A lower bound worked in full for MgBH₂ with B–H1 at 1.8 Å, (3e, 4o)

The model geometry is planar C2v, with these bond lengths in Å: Mg–B 2.34; each B–H 1.22. Angle: H1–B–H2 115°. From there B–H1 is set to 1.8 Å, the pieces moving rigidly. H is the Coulomb Hamiltonian of 3 electrons in the 4 natural orbitals of a ²A′ CASSCF/cc-pVDZ solution, with 8 inner orbitals (7 a′, 1 a″) kept full.

Orbitals (Cs labels; main atomic weights; outer means beyond the valence shells):
1 (a′): σ(B–H1); H1 1s 55%, B 2p 36%
2 (a′): on Mg; Mg 3s 61%, Mg 3p 25%
3 (a′): σ*(B–H1); H1 1s 45%, B 2p 42%
4 (a″): outer

With E_pq = Σ_σ a†_pσ a_qσ, and leaving out the constant energy of the nuclei and inner orbitals, H = Σ h_pq E_pq + ½ Σ (pq|rs)(E_pq E_rs − δ_qr E_ps). The integrals below, rounded to whole millihartrees (mEh), define this finite model, whose lower bounds say nothing about the continuum. Those not related to them by permutation symmetry are zero.
h₁₁ = −1007, h₂₂ = −538, h₃₃ = −666, h₄₄ = −174, h₁₂ = 13, h₁₃ = −36, h₂₃ = 37
(11|11) = 483, (22|22) = 296, (33|33) = 510, (44|44) = 477, (11|22) = 144, (11|33) = 479, (11|44) = 461, (22|33) = 152, (22|44) = 143, (33|44) = 454
(12|12) = 5, (13|13) = 144, (14|14) = 77, (23|23) = 5, (24|24) = 1, (34|34) = 43
(11|12) = −26, (11|13) = 54, (11|23) = −26, (12|13) = −13, (12|22) = 13, (12|23) = 2, (12|33) = −25, (12|44) = −23, (13|22) = −19, (13|23) = −13, (13|33) = 41, (13|44) = 45, (14|24) = −3, (14|34) = 11, (22|23) = 10, (23|33) = −25, (23|44) = −25, (24|34) = −5

Enclose its lowest doublet energy E by a trial state and a certificate short enough to check.

Energy bounds are rounded outwards (lower ones down, upper ones up), and floors on eigenvalues and the certificate's constant are rounded down. Gaps come from the printed energies.

The determinant Φ with occupations |2100⟩ has E₀ = 2h₁₁ + h₂₂ + (11|11) + 2(11|22) − (12|12) = −1786. These orthogonal functions have its spin:
E₃₁²Φ/2, with coupling to Φ (13|13) = 144, lies −2h₁₁ + 2h₃₃ − (11|11) + (33|33) − 2(11|22) + 2(22|33) + (12|12) − (23|23) = 725 above it
E₄₁²Φ/2, with coupling to Φ (14|14) = 77, lies −2h₁₁ + 2h₄₄ − (11|11) + (44|44) − 2(11|22) + 2(22|44) + (12|12) − (24|24) = 1662 above it
On Φ and these, H − E₀ has the lower triangle [0; 144, 725; 77, 43, 1662]. The coefficients 1, −0.19, −0.04 give E ≤ −1786 − 31.3947/1.0377 ≤ −1816.25. Full CI, which is numerically exact, gives E ≤ −1817.085, so the correlation energy E₀ − E is 31.085 mEh.

On 3 electrons, H is a sum over pairs of K = (h + h′)/2 + v, where h and h′ act on the pair's two electrons and v is their repulsion. A doublet has on average 1.5 singlet and 1.5 triplet pairs. Each costs at least K's lowest eigenvalue for its spin (the D condition). The normalized pair 11 has 2×(−1007)/2 + 483 = −524.0, and 12 has (−1007 − 538)/2 + 144 ± 5. Here are K's blocks, as rounded lower triangles, each with a floor on its eigenvalues that was proved by exact elimination.
Singlet 11, 12, 13, 22, 23, 33, 44: [−524.0; −27.6, −623.5; 50.9, −20.5, −213.5; 5.0, 27.6, 2.8, −242.0; −18.4, −35.0, −31.5, 40.3, −445.0; 144.0, −18.4, 32.5, 5.0, −9.2, −156.0; 77.0, −4.2, 15.6, 1.0, −7.1, 43.0, 303.0] ≥ −643.1
Singlet 14, 24, 34: [−52.5; −19.5, −212.0; 38.0, −11.5, 77.0] ≥ −214.6
Triplet 12, 13, 23: [−633.5; 5.5, −501.5; 39.0, −5.5, −455.0] ≥ −642.0
Triplet 14, 24, 34: [−206.5; −13.5, −214.0; 16.0, −1.5, −9.0] ≥ −224.7
So E ≥ −1.5×643.1 − 1.5×642.0 ≥ −1927.7, a gap of 356% of the correlation energy.

Holes give the Q condition. The full shell has the Fock elements F₁₁ = −1007 + 483 + 2×144 − 5 + 2×479 − 144 + 2×461 − 77 = 1418, F₂₂ = −538 + 296 + 2×144 − 5 + 2×152 − 5 + 2×143 − 1 = 625, F₃₃ = −666 + 510 + 2×479 − 144 + 2×152 − 5 + 2×454 − 43 = 1822, F₄₄ = −174 + 477 + 2×461 − 77 + 2×143 − 1 + 2×454 − 43 = 2298, F₁₂ = −80, F₁₃ = 98 and F₂₃ = −62, and the energy tr(h + F) = 3778. Its 5 holes have −F for h and the same repulsion, and form 4 singlet and 6 triplet pairs.
Singlet 11, 12, 13, 22, 23, 33, 44: [−226.0; −8.5, −361.8; 41.7, −23.5, −187.0; 5.0, 46.7, 2.8, −16.5; −18.4, −41.5, −18.0, 36.1, −454.8; 144.0, −18.4, 23.3, 5.0, −13.4, −401.0; 77.0, −4.2, 15.6, 1.0, −7.1, 43.0, −672.0] ≥ −686.6
Singlet 14, 24, 34: [−391.0; −6.0, −586.8; 31.5, −14.5, −533.0] ≥ −590.5
Triplet 12, 13, 23: [−371.8; 2.5, −475.0; 45.5, 8.0, −464.8] ≥ −487.0
Triplet 14, 24, 34: [−545.0; 0, −588.8; 9.5, −4.5, −619.0] ≥ −620.9
So E ≥ 3778 − 4×686.6 − 6×620.9 = −2693.8, a gap of 2820%.

Subtracting squares first does better. Let γ_pq = ⟨E_pq⟩ and Γ_pq,rs = Σ_στ ⟨a†_pσ a†_qτ a_sτ a_rσ⟩ = Γ_qp,sr = Γ_rs,pq in a real state, so that ⟨H⟩ = Σ h_pq γ_pq + ½ Σ (pr|qs) Γ_pq,rs. ‖B‖² is ⟨B†B⟩ summed over any spin components, P†_pq = a†_p↑a†_q↓ + a†_q↑a†_p↓ (one term if p = q), and σ_pq = a†_p σ a_q with Pauli's matrices.
s₁ = ‖P†₁₁ + 0.26P†₁₃ − 0.26P†₁₂ + 0.2P†₃₃‖² = 1.3104 − 1.1352γ₁₁ − 0.0676γ₂₂ − 0.1076γ₃₃ + 0.52γ₁₂ − 0.624γ₁₃ + 0.1352γ₂₃ + 0.5Γ₁₁,₁₁ + 0.0676Γ₁₂,₁₂ + 0.0676Γ₁₂,₂₁ + 0.0676Γ₁₃,₁₃ + 0.0676Γ₁₃,₃₁ + 0.02Γ₃₃,₃₃ − 0.52Γ₁₁,₁₂ + 0.52Γ₁₁,₁₃ + 0.2Γ₁₁,₃₃ − 0.1352Γ₁₂,₁₃ − 0.1352Γ₁₂,₃₁ − 0.104Γ₁₂,₃₃ + 0.104Γ₁₃,₃₃
s₂ = ‖P†₁₁ + 0.19P†₃₃ + 0.04P†₄₄ − 0.04P†₂₃‖² = 1.0409 − γ₁₁ − 0.0016γ₂₂ − 0.0377γ₃₃ − 0.0016γ₄₄ + 0.0152γ₂₃ + 0.5Γ₁₁,₁₁ + 0.0016Γ₂₃,₂₃ + 0.0016Γ₂₃,₃₂ + 0.01805Γ₃₃,₃₃ + 0.0008Γ₄₄,₄₄ − 0.08Γ₁₁,₂₃ + 0.19Γ₁₁,₃₃ + 0.04Γ₁₁,₄₄ − 0.0152Γ₂₃,₃₃ − 0.0032Γ₂₃,₄₄ + 0.0076Γ₃₃,₄₄
s₃ = ‖σ₁₁ − 0.59σ₁₃ + 0.12σ₃₁ + 0.05σ₂₂‖² = 3.0432γ₁₁ + 0.0075γ₂₂ + 1.0443γ₃₃ − 3.54γ₁₃ − 3Γ₁₁,₁₁ − 0.1Γ₁₂,₁₂ − 0.2Γ₁₂,₂₁ − 0.725Γ₁₃,₁₃ − 0.3625Γ₁₃,₃₁ − 0.0075Γ₂₂,₂₂ + 2.82Γ₁₁,₁₃ + 0.4248Γ₁₁,₃₃ + 0.094Γ₁₂,₂₃ + 0.047Γ₁₂,₃₂
s₄ = ‖σ₄₄‖² = 3γ₄₄ − 3Γ₄₄,₄₄
s₅ = ‖σ₁₃ + 0.62σ₁₁ − 0.19σ₃₁ − 0.04σ₂₂‖² = 1.2615γ₁₁ + 0.0048γ₂₂ + 3γ₃₃ + 3.72γ₁₃ − 1.1532Γ₁₁,₁₁ + 0.0496Γ₁₂,₁₂ + 0.0992Γ₁₂,₂₁ − 2.0722Γ₁₃,₁₃ − 1.0361Γ₁₃,₃₁ − 0.0048Γ₂₂,₂₂ − 3.0132Γ₁₁,₁₃ + 1.14Γ₁₁,₃₃ + 0.1296Γ₁₂,₂₃ + 0.0648Γ₁₂,₃₂

In ⟨H⟩ − 140s₁ − 255.7s₂ − 20.5s₃ − 160.8s₄ − 1.8s₅, these coefficients change:
constant: −1.3104×140 − 1.0409×255.7 ≥ −449.62
γ₁₁: −1007 + 1.1352×140 + 255.7 − 3.0432×20.5 − 1.2615×1.8 ≈ −657.03
γ₂₂: −538 + 0.0676×140 + 0.0016×255.7 − 0.0075×20.5 − 0.0048×1.8 ≈ −528.29
γ₃₃: −666 + 0.1076×140 + 0.0377×255.7 − 1.0443×20.5 − 3×1.8 ≈ −668.1
γ₄₄: −174 + 0.0016×255.7 − 3×160.8 ≈ −655.99
γ₁₂: 26 − 0.52×140 = −46.8
γ₁₃: −72 + 0.624×140 + 3.54×20.5 − 3.72×1.8 ≈ 81.23
γ₂₃: 74 − 0.1352×140 − 0.0152×255.7 ≈ 51.19
Γ₁₁,₁₁: 241.5 − 0.5×140 − 0.5×255.7 + 3×20.5 + 1.1532×1.8 ≈ 107.23
Γ₁₂,₁₂: 144 − 0.0676×140 + 0.1×20.5 − 0.0496×1.8 ≈ 136.5
Γ₁₂,₂₁: 5 − 0.0676×140 + 0.2×20.5 − 0.0992×1.8 ≈ −0.54
Γ₁₃,₁₃: 479 − 0.0676×140 + 0.725×20.5 + 2.0722×1.8 ≈ 488.13
Γ₁₃,₃₁: 144 − 0.0676×140 + 0.3625×20.5 + 1.0361×1.8 ≈ 143.83
Γ₂₂,₂₂: 148 + 0.0075×20.5 + 0.0048×1.8 ≈ 148.16
Γ₂₃,₂₃: 152 − 0.0016×255.7 ≈ 151.59
Γ₂₃,₃₂: 5 − 0.0016×255.7 ≈ 4.59
Γ₃₃,₃₃: 255 − 0.02×140 − 0.01805×255.7 ≈ 247.58
Γ₄₄,₄₄: 238.5 − 0.0008×255.7 + 3×160.8 ≈ 720.7
Γ₁₁,₁₂: −52 + 0.52×140 = 20.8
Γ₁₁,₁₃: 108 − 0.52×140 − 2.82×20.5 + 3.0132×1.8 ≈ −17.19
Γ₁₁,₂₃: −26 + 0.08×255.7 ≈ −5.54
Γ₁₁,₃₃: 144 − 0.2×140 − 0.19×255.7 − 0.4248×20.5 − 1.14×1.8 ≈ 56.66
Γ₁₁,₄₄: 77 − 0.04×255.7 ≈ 66.77
Γ₁₂,₁₃: −52 + 0.1352×140 ≈ −33.07
Γ₁₂,₂₃: 4 − 0.094×20.5 − 0.1296×1.8 ≈ 1.84
Γ₁₂,₃₁: −26 + 0.1352×140 ≈ −7.07
Γ₁₂,₃₂: −38 − 0.047×20.5 − 0.0648×1.8 ≈ −39.08
Γ₁₂,₃₃: −26 + 0.104×140 = −11.44
Γ₁₃,₃₃: 82 − 0.104×140 = 67.44
Γ₂₃,₃₃: −50 + 0.0152×255.7 ≈ −46.11
Γ₂₃,₄₄: −10 + 0.0032×255.7 ≈ −9.18
Γ₃₃,₄₄: 43 − 0.0076×255.7 ≈ 41.06
Sharing each, unrounded, among its equal moments gives new integrals, and a new K.
Singlet 11, 12, 13, 22, 23, 33, 44: [−442.58; −1.84, −456.70; 16.57, −7.28, −30.61; 5.00, 1.84, 2.83, −231.96; −3.92, 1.69, −49.70, 32.24, −442.02; 56.66, −8.09, 76.41, 5.00, −14.51, −172.94; 66.77, −4.24, 15.56, 1.00, −6.49, 41.06, 785.40] ≥ −457.10
Singlet 14, 24, 34: [−118.51; −37.70, −448.14; 76.31, −17.20, −165.05] ≥ −452.67
Triplet 12, 13, 23: [−455.62; −0.20, −318.27; 0.15, −23.70, −451.20] ≥ −455.66
Triplet 14, 24, 34: [−272.51; −31.70, −450.14; 54.31, −7.20, −251.05] ≥ −455.66
So E ≥ −449.62 − 1.5×457.10 − 1.5×455.66 = −1818.76, a gap of 5.4%, and with the short trial state −1818.76 ≤ E ≤ −1816.25.

What each square buys, with the weights optimized afresh each time:
square | E ≥ with those up to it | E ≥ with all but it
s₁ | −1843.0 | −1876.7
s₂ | −1835.4 | −1841.9
s₃ | −1821.2 | −1833.2
s₄ | −1819.4 | −1820.3
s₅ | −1818.7 | −1819.4

A semidefinite program over all squares of aa, a†a† and a†a (DQG) certifies −1817.109 (a gap of 0.077%, in 0.02 s). Adding T1 and T2′, the sums of two squares of cubic operators whose three-electron terms cancel, gives −1817.086 (exact but for rounding).